Weighted clusters for the spin-1/2 Heisenberg model on the bilayer kagome lattice, J = (1, 1)

Spins 1/2 sit on the infinite bilayer kagome lattice. Its 2D cell has six sites (A1 to A6), and A2(0,1) is A2 shifted by (0,1) cells. Each cell's 15 bonds form two symmetry classes:
class 1, J₁ = 1: A1–A2, A1–A2(0,1), A1–A3, A1–A3(−1,1), A2–A3, A2–A3(−1,0), A4–A5, A4–A5(−1,1), A4–A6, A4–A6(0,1), A5–A6, A5–A6(1,0) (in a layer, making separate nets)
class 2, J₂ = 1: A1–A4, A2–A6, A3–A5 (rungs, making dimers)
H = Σ J Sᵢ·Sⱼ counts each bond once, with ħ = 1. Bound the ground-state energy per site, e.

Bounds are rounded outwards (lower ones down, upper ones up), and a tiny safety margin can shift even round values. Unless stated otherwise, gaps and percentages come from the printed numbers.

Let c₁, c₂ be the means of ⟨S·S⟩ over each class. Then e = 2c₁ + 0.5 c₂. Adding angular momenta shows 4c₁ + c₂ ≥ −7/4 on a five-arm star (A1, A2, A3, A4, A2(0,1), A3(−1,1)). Multiplying by 0.5 gives e ≥ −0.8750.

Any state bounds e from above. These repeat a unit along the given cell vectors, perhaps with commuting or disjoint gates on top, so that interval arithmetic can evaluate them on the infinite lattice.
optimized unit | repeated by | e ≤
six unentangled spins | (1,0) (0,1) | −0.375 + 10⁻⁶
six spins with 15 commuting gates exp(−iθSᶻSᶻ), one a bond, in local axes | (1,0) (0,1) | −0.5103
one 14-site and one 10-site cluster | (2,0) (0,2) | −0.5397
one 12-site cluster joined by three 4-site gates | (1,0) (1,−2) | −0.5730

For Anderson's cluster bound, spread one cell's total couplings, 12 for c₁ and 3 for c₂, over the matching terms in a cluster, to make an operator W. Averaged over its symmetry copies, ⟨W⟩ = 6e in the ground state, so e ≥ λ/6 for its lowest eigenvalue λ. The weights can be tuned, and other terms added with weights that cancel over equivalent places, since neither changes that average. These are six of 43 clusters tried with tuned weights, each the best trade-off of bound and simplicity in its size range, except IV, picked as a weaker contrast:
I, A1 with four of its five neighbours: A1, A2, A3, A2(0,1), A4
II, a class-1 triangle with five of its nine neighbours: A1, A2, A3, A6, A4, A5, A1(0,−1), A3(−1,0)
III, a class-1 triangle with six of its nine neighbours and two further sites: A1, A2, A3, A4, A5, A1(1,−1), A3(−1,1), A2(1,0), A2(0,1), A4(1,−1), A5(−1,1)
IV, a class-1 hexagon with six of its twelve neighbours: A1, A3, A2(1,0), A1(1,0), A3(0,1), A2(0,1), A4, A5, A4(1,0), A5(0,1), A6(1,0), A6(0,1)
V, a square with nine of its ten neighbours: A1, A2, A6, A4, A3, A5, A3(−1,1), A5(−1,1), A2(0,1), A6(0,1), A3(−1,0), A5(−1,0), A1(0,−1)
VI, a square with its ten neighbours: A1, A2, A6, A4, A3, A5, A3(−1,0), A5(−1,0), A3(−1,1), A5(−1,1), A1(0,−1), A2(0,1), A4(0,−1), A6(0,1)

The table has certified lower bounds on e, with the number of free weights in brackets. The gap is from a row's best bound to the best trial state's energy, relative to that energy's magnitude, 0.5730.
cluster | sites | bonds by class | equal weights | tuned weights | added pair terms | added four-site terms | gap | seconds
I | 5 | 4+1 | −0.8751 | −0.7128 (3) | −0.6989 (5) | −0.6925 (8) | 21% | <0.1
II | 8 | 9+3 | −0.7477 | −0.6507 (6) | −0.6459 (9) | −0.6388 (42) | 11% | 0.2
III | 11 | 12+4 | −0.7264 | −0.6432 (7) | −0.6380 (18) | −0.6338 (171) | 11% | 17
IV | 12 | 12+6 | −0.9965 | none free | none free | none free | 74% | <0.1
V | 13 | 16+6 | −0.6925 | −0.6389 (20) | −0.6330 (65) | not run | 10% | 18
VI | 14 | 18+7 | −0.6877 | −0.6374 (7) | −0.6319 (15) | not run | 10% | 2
On VI, tuned weights close 44% of the gap from −0.6877 and added pair terms 4.8%. The 11 sites of III beat the 12 of IV by 0.3627.

Number the sites of VI from 1 to 14. Each row's terms share its weight evenly.
for | terms | equal weight | mean in a ground state of that W | tuned weight
c₁ | 1–2, 3–4 | 4/3 | −0.134 | 2.6
c₁ | 1–5, 2–5, 3–6, 4–6 | 8/3 | −0.252 | 3.43
c₁ | 1–9, 2–7, 3–8, 4–10 | 8/3 | −0.158 | 2.46
c₁ | 1–12, 2–11, 3–13, 4–14 | 8/3 | −0.158 | 2.46
c₁ | 7–11, 8–13, 9–12, 10–14 | 8/3 | −0.347 | 1.05
c₂ | 1–4, 2–3 | 6/7 | −0.467 | 3.05
c₂ | 5–6 | 3/7 | −0.524 | −0.11
c₂ | 7–8, 9–10 | 6/7 | −0.516 | 0.03
c₂ | 11–13, 12–14 | 6/7 | −0.516 | 0.03
Equal weights let c₁ be −0.347 on 7–11 but −0.134 on the equivalent 1–2. Tuning gives these two terms the weights 0.26 and 1.3, and both means become −0.193 in a mixture of the tuned W's lowest states. For total Sᶻ = 0, 1, 2, 3, 4, W's lowest levels are −3.8241, −3.7959, −3.7243, −3.6044, −3.3074, and no other sector goes below the least of them. With these rounded weights, interval Cholesky factorization proves W ≥ −3.8242, so e ≥ −0.6374.

That optimum still tells apart operators that the lattice makes equivalent. Added terms equalize the sets (a), (b) and (c) in turn, each the best of up to four tried, using six of the eight further free weights.
set | added terms | mean just before its turn | weight
(a) | S·S on 1–3, 2–4 | 0.127 | 1.68
(a) | S·S on 1–6, 2–6, 3–5, 4–5 | 0.129 | 0.96
(a) | S·S on 1–10, 2–8, 3–7, 4–9 | 0.133 | −0.83
(a) | S·S on 1–14, 2–13, 3–11, 4–12 | 0.133 | −0.83
(a) | S·S on 7–13, 8–11, 9–14, 10–12 | 0.059 | −0.98
(b) | S·S on 1–13, 2–14, 3–12, 4–11 | −0.059 | 0.13
(b) | S·S on 5–8, 5–10, 6–7, 6–9 | −0.098 | −0.13
(c) | S·S on 1–8, 2–10, 3–9, 4–7 | −0.077 | 0.13
(c) | S·S on 5–13, 5–14, 6–11, 6–12 | −0.140 | −0.13
The nine earlier weights are now 3.18, 3.48, 2.3, 2.31, 0.73, 3.39, −0.04, −0.18, −0.17. With this rounding, W ≥ −3.7928, so e ≥ −0.6322, a gain of 0.0052. With unrounded weights, the three steps bring 83%, 4% and 13% of the gain. The table's −0.6319 comes from a separate certificate, with all 15 free weights tuned to seven decimals.

The best lower bound is the table's entry for VI with added pair terms, whose certificate isn't printed. So −0.6319 ≤ e ≤ −0.5730, which is 0.1980 to 0.2569 below the unentangled state's −0.375. Diagonalizing 18 sites with periods (1,1) (1,−2) gives an uncertified −0.6223.
uncertified mean | optimum of cluster VI | best trial state | difference × coefficient in e
c₁ | −0.1907 | −0.1573 | 0.0668
c₂ | −0.5010 | −0.5169 | −0.0080
The last column adds up to 0.0588, which differs from cluster VI's gap of 0.0589 owing to rounding.

Retuning cluster V, without added terms, at other values of J₂ gives these bounds, beside its uncertified means:
J₂ | e ≥ | c₁ | c₂
0.25 | −0.4964 | −0.24 | −0.18
0.5 | −0.5288 | −0.22 | −0.36
0.75 | −0.5796 | −0.21 | −0.44
1.25 | −0.7042 | −0.18 | −0.54
1.5 | −0.7740 | −0.17 | −0.57
2 | −0.9238 | −0.15 | −0.62
Used as a trial state at another J₂, the original ground state has energy e + (0.5 c₂)(J₂ − 1), which can't be below that row's bound. Since e ≤ −0.5730, J₂ = 2 gives c₂ ≥ (−0.9238 + 0.5730)/0.5 ≥ −0.702 and J₂ = 0.25 gives c₂ ≤ (−0.4964 + 0.5730)/(−0.375) ≤ −0.204.